Local energies for Rydberg atoms with blockade on a strip of three triangles

The bonds ⟨ij⟩ are 1–2, 1–3, 2–3, 2–4, 3–4, 3–5, 4–5. Each atom is 0 or 1 (excited, at energy δ), and bonded atoms are never both excited. Each allowed flip has amplitude −g. Enclose the lowest eigenvalue E₀ for
  (a) g = 1; δ = 4
  (b) g = 2; δ = −1
  (c) g = 1; δ = −1

Bounds are rounded outwards (lower ones down, upper ones up). Percentages come from the rounded numbers as printed.

(a) No off-diagonal element is positive, so by Perron–Frobenius some ground state is nonnegative and has every symmetry. Up to the site permutation (1 5)(2 4), the amplitudes (with their weights) are ψ₁ on 00000 (1), ψ₂ on 10000 (2), ψ₃ on 01000 (2), ψ₄ on 00100 (1), ψ₅ on 10010 (2), ψ₆ on 10001 (1). The weight w counts the configurations that share an amplitude. H is symmetric for the squared norm Σ wψ², and ⟨H⟩ = Σ wψ(Hψ)/Σ wψ². On the amplitudes, H acts as
  (Hψ)₁ = −2ψ₂ − 2ψ₃ − ψ₄
  (Hψ)₂ = −ψ₁ + 4ψ₂ − ψ₅ − ψ₆
  (Hψ)₃ = −ψ₁ + 4ψ₃ − ψ₅
  (Hψ)₄ = −ψ₁ + 4ψ₄
  (Hψ)₅ = −ψ₂ − ψ₃ + 8ψ₅
  (Hψ)₆ = −2ψ₂ + 8ψ₆
The row sums are −5, 1, 2, 3, 6, 6, so E₀ ≥ −5 (Gershgorin).

For any positive ψ, the lowest level is a weighted average of the entry-by-entry ratios Hψ/ψ, as the overlap of ψ with that nonnegative ground state shows. So the least ratio is a lower bound (Barta), while ⟨H⟩ is an upper bound. ψ = (3, 1, 1, 1, 1, 1) gives Hψ = (−5, −1, 0, 1, 6, 6), with ratios of about −1.67, −1, 0, 1, 6, 6. The least gives E₀ ≥ −5/3 ≥ −1.6667, and ⟨H⟩ = (−15 − 2 + 1 + 12 + 6)/(9 + 2 + 2 + 1 + 2 + 1) = 2/17 ≤ 0.1177.

ψ = (18, 4, 4, 4, 1, 1) gives Hψ = (−20, −4, −3, −2, 0, 0), with ratios of about −1.11, −1, −0.75, −0.5, 0, 0. The least gives E₀ ≥ −10/9 ≥ −1.1112, and ⟨H⟩ = (−360 − 32 − 24 − 8)/(324 + 32 + 32 + 16 + 2 + 1) = −424/407 ≤ −1.0417.

ψ = (86, 19, 18, 17, 5, 5) gives Hψ = (−91, −20, −19, −18, 3, 2), with ratios of about −1.06, −1.05, −1.06, −1.06, 0.6, 0.4. The least gives E₀ ≥ −18/17 ≥ −1.0589, and ⟨H⟩ = (−7826 − 760 − 684 − 306 + 30 + 10)/(7396 + 722 + 648 + 289 + 50 + 25) = −4768/4565 ≤ −1.0444.

Hence −1.0589 ≤ E₀ ≤ −1.0444, a gap of 1.4% of the trial energy's depth below the best unsymmetrized configuration (at 0). Numerically (uncertified) E₀ ≈ −1.0469, so the lower bound has 83% of the slack.

(b) Now
  (Hψ)₁ = −4ψ₂ − 4ψ₃ − 2ψ₄
  (Hψ)₂ = −2ψ₁ − ψ₂ − 2ψ₅ − 2ψ₆
  (Hψ)₃ = −2ψ₁ − ψ₃ − 2ψ₅
  (Hψ)₄ = −2ψ₁ − ψ₄
  (Hψ)₅ = −2ψ₂ − 2ψ₃ − 2ψ₅
  (Hψ)₆ = −4ψ₂ − 2ψ₆
The row sums are −10, −7, −5, −3, −6, −6, so E₀ ≥ −10.

ψ = (4, 3, 2, 2, 2, 3) gives Hψ = (−24, −21, −14, −10, −14, −18), with ratios −6, −7, −7, −5, −7, −6. The least gives E₀ ≥ −7, and ⟨H⟩ = (−96 − 126 − 56 − 20 − 56 − 54)/(16 + 18 + 8 + 4 + 8 + 9) = −136/21 ≤ −6.4761.

ψ = (19, 16, 11, 7, 12, 14) gives Hψ = (−122, −106, −73, −45, −78, −92), with ratios of about −6.42, −6.625, −6.64, −6.43, −6.5, −6.57. The least gives E₀ ≥ −73/11 ≥ −6.6364, and ⟨H⟩ = (−2318 − 3392 − 1606 − 315 − 1872 − 1288)/(361 + 512 + 242 + 49 + 288 + 196) ≤ −6.5479.

ψ = (85, 73, 50, 31, 54, 64) gives Hψ = (−554, −479, −328, −201, −354, −420), with ratios of about −6.52, −6.56, −6.56, −6.48, −6.56, −6.56. The least gives E₀ ≥ −105/16 = −6.5625, and ⟨H⟩ = (−47090 − 69934 − 32800 − 6231 − 38232 − 26880)/(7225 + 10658 + 5000 + 961 + 5832 + 4096) ≤ −6.5488.

Hence −6.5625 ≤ E₀ ≤ −6.5488, a gap of 0.30% of the trial energy's depth below the best unsymmetrized configuration (at −2). Numerically E₀ ≈ −6.5489, so the lower bound has over 99% of the slack.

(c) Now
  (Hψ)₁ = −2ψ₂ − 2ψ₃ − ψ₄
  (Hψ)₂ = −ψ₁ − ψ₂ − ψ₅ − ψ₆
  (Hψ)₃ = −ψ₁ − ψ₃ − ψ₅
  (Hψ)₄ = −ψ₁ − ψ₄
  (Hψ)₅ = −ψ₂ − ψ₃ − 2ψ₅
  (Hψ)₆ = −2ψ₂ − 2ψ₆
The row sums are −5, −4, −3, −2, −4, −4, so E₀ ≥ −5.

ψ = (3, 3, 2, 1, 3, 3) gives Hψ = (−11, −12, −8, −4, −11, −12), with ratios of about −3.67, −4, −4, −4, −3.67, −4. The least gives E₀ ≥ −4, and ⟨H⟩ = (−33 − 72 − 32 − 4 − 66 − 36)/(9 + 18 + 8 + 1 + 18 + 9) = −27/7 ≤ −3.8571.

ψ = (16, 17, 11, 6, 15, 18) gives Hψ = (−62, −66, −42, −22, −58, −70), with ratios of about −3.875, −3.88, −3.82, −3.67, −3.87, −3.89. The least gives E₀ ≥ −35/9 ≥ −3.8889, and ⟨H⟩ = (−992 − 2244 − 924 − 132 − 1740 − 1260)/(256 + 578 + 242 + 36 + 450 + 324) = −3646/943 ≤ −3.8663.

ψ = (65, 70, 44, 23, 61, 75) gives Hψ = (−251, −271, −170, −88, −236, −290), with ratios of about −3.86, −3.87, −3.86, −3.83, −3.87, −3.87. The least gives E₀ ≥ −271/70 ≥ −3.8715, and ⟨H⟩ = (−16315 − 37940 − 14960 − 2024 − 28792 − 21750)/(4225 + 9800 + 3872 + 529 + 7442 + 5625) ≤ −3.8669.

Hence −3.8715 ≤ E₀ ≤ −3.8669, a gap of 0.25% of the trial energy's depth below the best unsymmetrized configuration (at −2). Numerically E₀ ≈ −3.86694, so the lower bound has over 99% of the slack.